⁶⁵Ni in the p3/2–f5/2–p1/2–g9/2 shell model with a surface delta force, spin 1/2

⁶⁵Ni is modelled as nine neutrons outside an inert ⁵⁶Ni core, in the finite basis of the orbits 1p3/2, 0f5/2, 1p1/2 and 0g9/2 at ε = 0, 0.8, 1.1 and 3.5 MeV. They interact only through the surface delta force −4πA δ(Ω₁₂), with all radial integrals set to 1 and A = 0.4 MeV. Bound E, the lowest of the 1,195 levels with spin I = 1/2 and either parity.

After allowing for any numerical error, bounds are rounded outwards (lower ones down, upper ones up). Gaps come from the printed numbers, and each set of other percentages is rounded to sum to 100%, counting any unlisted rest.

Some diagonal elements of the interaction V, in MeV:
p3/2–p3/2, J = 0, 2: −0.80, −0.16
p3/2–f5/2, J = 1…4: 0, −0.14, 0, −0.46
p3/2–p1/2, J = 1, 2: 0, −0.32
f5/2–f5/2, J = 0, 2, 4: −1.20, −0.27, −0.11
f5/2–p1/2, J = 2, 3: −0.48, 0
p1/2–p1/2, J = 0: −0.40
Between J = 0 pairs in p3/2, f5/2, p1/2, g9/2, V ≈ [−0.80, −0.98, −0.57, −1.26; −0.98, −1.20, −0.69, −1.55; −0.57, −0.69, −0.40, −0.89; −1.26, −1.55, −0.89, −2.00].

Average over all determinants of (p3/2)⁴ (f5/2)⁵. Pair counts times means of the unrounded V are 6·(−0.267) for p3/2–p3/2, 20·(−0.200) for p3/2–f5/2 and 10·(−0.240) for f5/2–f5/2. With Σε = 4, this centroid, taken without regard to spin, is −4.00.

H is the sum over 36 pairs of V + (ε₁ + ε₂)/8, whose lowest eigenvalues are at least −3.954 (J = 0⁺), −1.553 (J = 2⁺), −0.574 (J = 4⁺) and −0.418 (J = 3⁻). So E ≥ 36·(−3.954) ≥ −142.35. By Sasaki's bound one pair state holds at most (9 − 1)/2 = 4 pairs, so filling the multiplets gives E ≥ 4·(−3.954) + 20·(−1.553) + 12·(−0.574) ≥ −53.77.

Minimizing ⟨H⟩ over two-body density matrices that obey necessary conditions gives a lower bound. Coupled to good angular momentum, the matrix has 65 entries, with ⟨I²⟩ = 3/4. D, Q and G require ⟨O†O⟩ ≥ 0 for O = aa, a†a† and a†a, and T1 and T2 require ⟨O†O + OO†⟩ ≥ 0 for a†a†a† and a†a†a, in blocks labelled by the rank and parity of O. Where a row's optimum clearly violates a block not yet imposed, one is named.
conditions | blocks, largest size | E ≥ | gap | violated eigenvalue | time
D | 13, 6 | −86.16 | 3048% | G(1⁺): −4.1 | 30 ms
DQ | 26, 6 | −84.60 | 2988% | G(1⁺): −3.5 | 50 ms
DG | 29, 9 | −8.55 | 74% | Q(0⁺): −0.13 | 80 ms
DQG | 42, 9 | −8.53 | 74% | T2(5/2⁻): −0.062 | 80 ms
+T1 | 63, 16 | −8.51 | 73% | T2(7/2⁻): −0.030 | 0.2 s
+T2 | 88, 50 | −8.21 | 61% | – | 1 s
From above, diagonalization in the better parity sector (18,521 states, 1 s) gives −6.61. So −8.21 ≤ E ≤ −6.61 MeV, with the lower bound from the +T2 row, whose own certificate isn't printed. Gaps to that upper bound are shares of 2.61 MeV, the trial state's gain below the centroid.

In the trial state, the DQG certificate's squares make up its gap of 1.92 MeV (G 91%, D 8%, Q 1%). Of its 16 G blocks, these matter most. Listed, from unrounded values, are the lowest eigenvalue at the DQ optimum, the MeV lost if the block is dropped, its squares' value in the trial state, and the main transitions in its leading square.
block | eigenvalue | loss | value | transitions
(1⁺) | −3.50 | 4.4 | 0.32 | 60% g9/2→g9/2, 18% f5/2→f5/2, 6% p3/2→p3/2
(3⁺) | −3.50 | 0.98 | 0.37 | 91% g9/2→g9/2, 4% p3/2→p3/2
(3⁻) | −1.60 | 0.20 | 0.08 | 64% g9/2→p3/2, 26% g9/2→f5/2, 6% p3/2→g9/2
(2⁻) | −2.24 | 0.14 | 0.04 | 89% g9/2→f5/2, 11% f5/2→g9/2
(5⁻) | −1.60 | 0.11 | 0.15 | 38% g9/2→f5/2, 37% g9/2→p1/2, 13% g9/2→p3/2
(4⁻) | −1.60 | 0.039 | 0.17 | 37% g9/2→p3/2, 33% g9/2→p1/2, 19% g9/2→f5/2
(2⁺) | −3.50 | 0.033 | 0.58 | 28% p1/2→p3/2, 22% f5/2→p3/2, 18% p1/2→f5/2

The orbits' occupations (uncertified), and the number of pairs in the fullest J = 0 state:
optimum | p3/2 | f5/2 | p1/2 | g9/2 | pairs
DQ | 2.00 | 3.00 | 1.00 | 3.00 | 22.58
DQG | 3.30 | 3.82 | 1.01 | 0.87 | 2.18
+T1 | 3.28 | 3.82 | 1.03 | 0.87 | 2.21
+T2 | 3.27 | 3.84 | 1.06 | 0.83 | 2.19
diagonalization | 3.45 | 3.91 | 0.99 | 0.65 | 1.83

The lowest level of each of these spins, with the same H, has these two lower bounds and upper bound:
I | DQG | +T2 | E ≤
1/2 | −8.53 | −8.21 | −6.61
3/2 | −8.46 | −8.15 | −6.04
5/2 | −8.34 | −8.02 | −6.52
7/2 | −8.18 | −7.79 | −5.09
9/2 | −7.96 | −7.45 | −5.12
11/2 | −7.69 | −7.02 | −3.69
13/2 | −7.36 | −6.50 | −3.55
These figures can't order I = 3/2, 5/2, 7/2, 9/2 or 11/2 against I = 1/2. Above the I = 1/2 level, I = 13/2 lies at 0.11 to 4.66 MeV.